A quantum dot of 20 unit cubes in three layers

Layer 1:
· · A ·
· B C ·
D E · ·
F G · ·

Layer 2:
· H I J
K L M ·
N O P ·
Q R S ·

Layer 3:
· · T ·
· · · ·
· · · ·
· · · ·

Layers are stacked along z, with x to the right and y up the page. Bound the lowest eigenvalue λ of the continuum −∇² in the union of A to T, with ψ = 0 on its surface. How much does λ rise when one cube is removed?

Bounds, including those on each rise, are rounded outwards (lower ones down, upper ones up). Gaps and rises come from the printed bounds.

Enlarging the dot lowers λ, so the enclosing 4×4×3 box gives λ ≥ π²(1/16 + 1/16 + 1/9) ≥ 2.330. The ball of the same volume 20, with a radius just under 1.6839, lies lower too (Faber–Krahn), so λ ≥ π²/1.6839² ≥ 3.480. Along a wall-to-wall chord of length ℓ, the kinetic energy is at least π²/ℓ² per unit probability. Summed over the axis-parallel chords through a point, 1/ℓ² is 1/16 + 1/9 + 1/9 = 41/144 in I; 1/16 + 1/9 + 1/4 = 61/144 in L, M, O and R; 1/9 + 1/9 + 1/4 = 17/36 in N and Q; 1/9 + 1/4 + 1/4 = 11/18 in B, E and G; 1/4 + 1/4 + 1/4 = 3/4 in C, D and F; 1/16 + 1/9 + 1 = 169/144 in H, P and S; and no less in A, J, K and T. So λ ≥ 41π²/144 ≥ 2.810.

A plane section, which costs at least its own lowest level (certified separately), can replace two of the chords. Each cube then pays for its section and for the chord normal to it.

normal | sections and their lower bounds | a cheapest cube | λ ≥
x | BEGHLOR 3.49; ACIMPST 4.47; DFKNQ 4.69; J 19.73 | H: 3.49 + π²/9 | 4.58
y | BCKLM, DENOP, FGQRS 4.69; AHIJT 6.55 | L: 4.69 + π²/16 | 5.30
z | HIJKLMNOPQRS 1.93; ABCDEFG 4.66; T 19.73 | I: 1.93 + π²/9 | 3.02

The inscribed 2×2×2 box DEFGNOQR gives λ ≤ 3π²/4 ≤ 7.403. A better trial state mixes the normalized ground states of three boxes, each extended by zero: u₁ on DEFGNOQR (2×2×2, level 7.403), u₂ on KLMNOPQRS (3×3×1, level 12.07) and u₃ on BEGLOR (1×3×2, level 13.44). Where they overlap, (∫uᵢuⱼ, ∫∇uᵢ·∇uⱼ) is (0.394, 1.84) for u₁u₂; (0.486, 2.94) for u₁u₃; (0.429, 2.01) for u₂u₃. These are rounded to the safe side, and ψ = 10u₁ + 2u₂ + u₃ has ∫ψ² ≥ 132.196 and ∫|∇ψ|² ≤ 942.46, so λ ≤ 7.130.

Hersch's method gives each shared face its own number p, and adds p∫ψ² over that face to the energy on one side and −p∫ψ² on the other, which changes nothing in total. Each cube then separates into intervals with these Robin coefficients at their ends (∞ at walls), and λ is at least the lowest cube's level. The table gives each interval's two coefficients and its ground state, with rounded constants and coordinates measured within the cube, and adds up the exact levels, each rounded down.

cube | x ends: ground state | y | z | level ≥
A | (∞, ∞): sin(πx) | (−2.1, ∞): sinh(2.03(1−y)) | (∞, −0.9): sin(0.542z) | 9.86 − 4.12 + 0.29 = 6.03
B | (∞, 1): sin(2.03x) | (−0.5, ∞): sin(1.17(1−y)) | (∞, −0.8): sin(0.759z) | 4.11 + 1.35 + 0.57 = 6.03
C | (−1, ∞): (1−x) | (∞, 2.1): sin(2.31y) | (∞, −0.7): sin(0.921z) | 5.33 + 0.84 = 6.17
D | (∞, −0.8): sin(0.759x) | (0.6, ∞): sin(1.88(1−y)) | (∞, −0.3): sin(1.35z) | 0.57 + 3.53 + 1.82 = 5.92
E | (0.8, ∞): sin(1.96(1−x)) | (0.4, 0.5): cos(0.914y − 0.41) | (∞, −0.5): sin(1.17z) | 3.83 + 0.83 + 1.35 = 6.01
F | (∞, −0.1): sin(1.50x) | (∞, −0.6): sin(1.05y) | (∞, 0.1): sin(1.63z) | 2.26 + 1.10 + 2.66 = 6.02
G | (0.1, ∞): sin(1.63(1−x)) | (∞, −0.4): sin(1.26y) | (∞, −0.3): sin(1.35z) | 2.66 + 1.59 + 1.82 = 6.07
H | (∞, −0.7): sin(0.921x) | (−2.2, ∞): sinh(2.14(1−y)) | (∞, ∞): sin(πz) | 0.84 − 4.58 + 9.86 = 6.12
I | (0.7, 3.7): sin(1.58(1−x) + 0.40) | (−0.7, ∞): sin(0.921(1−y)) | (0.9, 3.7): sin(1.65(1−z) + 0.42) | 2.50 + 0.84 + 2.72 = 6.06
J | (−3.7, ∞): sinh(3.70(1−x)) | (∞, ∞): sin(πy) | (∞, ∞): sin(πz) | −13.66 + 9.86 + 9.86 = 6.06
K | (∞, −1.6): sinh(1.43x) | (−1.5, ∞): sinh(1.29(1−y)) | (∞, ∞): sin(πz) | −2.04 − 1.66 + 9.86 = 6.16
L | (1.6, 0.6): cos(1.31x − 0.88) | (−0.5, 2.2): sin(0.616(1−y) + 0.27) | (0.8, ∞): sin(1.96(1−z)) | 1.72 + 0.37 + 3.83 = 5.92
M | (−0.6, ∞): sin(1.05(1−x)) | (0.6, 0.7): cos(1.08y − 0.51) | (0.7, ∞): sin(1.92(1−z)) | 1.10 + 1.16 + 3.68 = 5.94
N | (∞, −0.4): sin(1.26x) | (0.4, 1.5): cos(1.21y − 0.32) | (0.3, ∞): sin(1.74(1−z)) | 1.59 + 1.46 + 3.03 = 6.08
O | (0.4, 1.9): cos(1.28x − 0.30) | (0.5, 0.5): cos(0.960y − 0.48) | (0.5, ∞): sin(1.84(1−z)) | 1.63 + 0.92 + 3.37 = 5.92
P | (−1.9, ∞): sinh(1.80(1−x)) | (0.5, −0.6): cosh(0.643y + 1.0) | (∞, ∞): sin(πz) | −3.24 − 0.42 + 9.86 = 6.20
Q | (∞, −0.2): sin(1.43x) | (∞, −0.4): sin(1.26y) | (−0.1, ∞): sin(1.50(1−z)) | 2.05 + 1.59 + 2.26 = 5.90
R | (0.2, 2.3): sin(1.24(1−x) + 0.49) | (∞, −0.5): sin(1.17y) | (0.3, ∞): sin(1.74(1−z)) | 1.53 + 1.35 + 3.03 = 5.91
S | (−2.3, ∞): sinh(2.25(1−x)) | (∞, −0.5): sin(1.17y) | (∞, ∞): sin(πz) | −5.06 + 1.35 + 9.86 = 6.15
T | (∞, ∞): sin(πx) | (∞, ∞): sin(πy) | (−3.7, ∞): sinh(3.70(1−z)) | 9.86 + 9.86 − 13.66 = 6.06

Hence λ ≥ 5.90, set by Q, which beats the planes' 5.30. Subdividing tightens this. Each row below uses the optimal p on its grid for the lower bound, and Rayleigh–Ritz with piecewise triquadratic functions for the upper one. Graded parts grow as 1:3:5 from both ends.

parts per side | numbers p | functions | lower | upper | gap/upper | time
1 | 31 | 65 | 6.00 | 6.70 | 10% | 10 ms
2 equal | 364 | 859 | 6.24 | 6.60 | 5.5% | 80 ms
4 equal | 3376 | 8471 | 6.39 | 6.56 | 2.6% | 0.9 s
4 graded | 3376 | 8471 | 6.43 | 6.55 | 1.8% | 0.7 s
6 graded | 11916 | 30515 | 6.484 | 6.541 | 0.87% | 8.7 s

Removing a cube can only raise λ. The same method encloses the new level, here for seven of the cubes, favouring the well-occupied ones, beside the (uncertified) probability that each held before. Rises are measured from [6.484, 6.541].

removed | probability | lower | upper | rise
B | 1.8% | 6.835 | 6.898 | 4.4% to 6.4%
E | 14% | 8.86 | 9.15 | 35% to 42%
F | 6.8% | 7.43 | 7.71 | 13% to 19%
G | 8.1% | 7.63 | 7.94 | 16% to 23%
N | 12% | 8.21 | 8.53 | 25% to 32%
O | 21% | 9.42 | 9.75 | 44% to 51%
R | 11% | 7.79 | 8.11 | 19% to 26%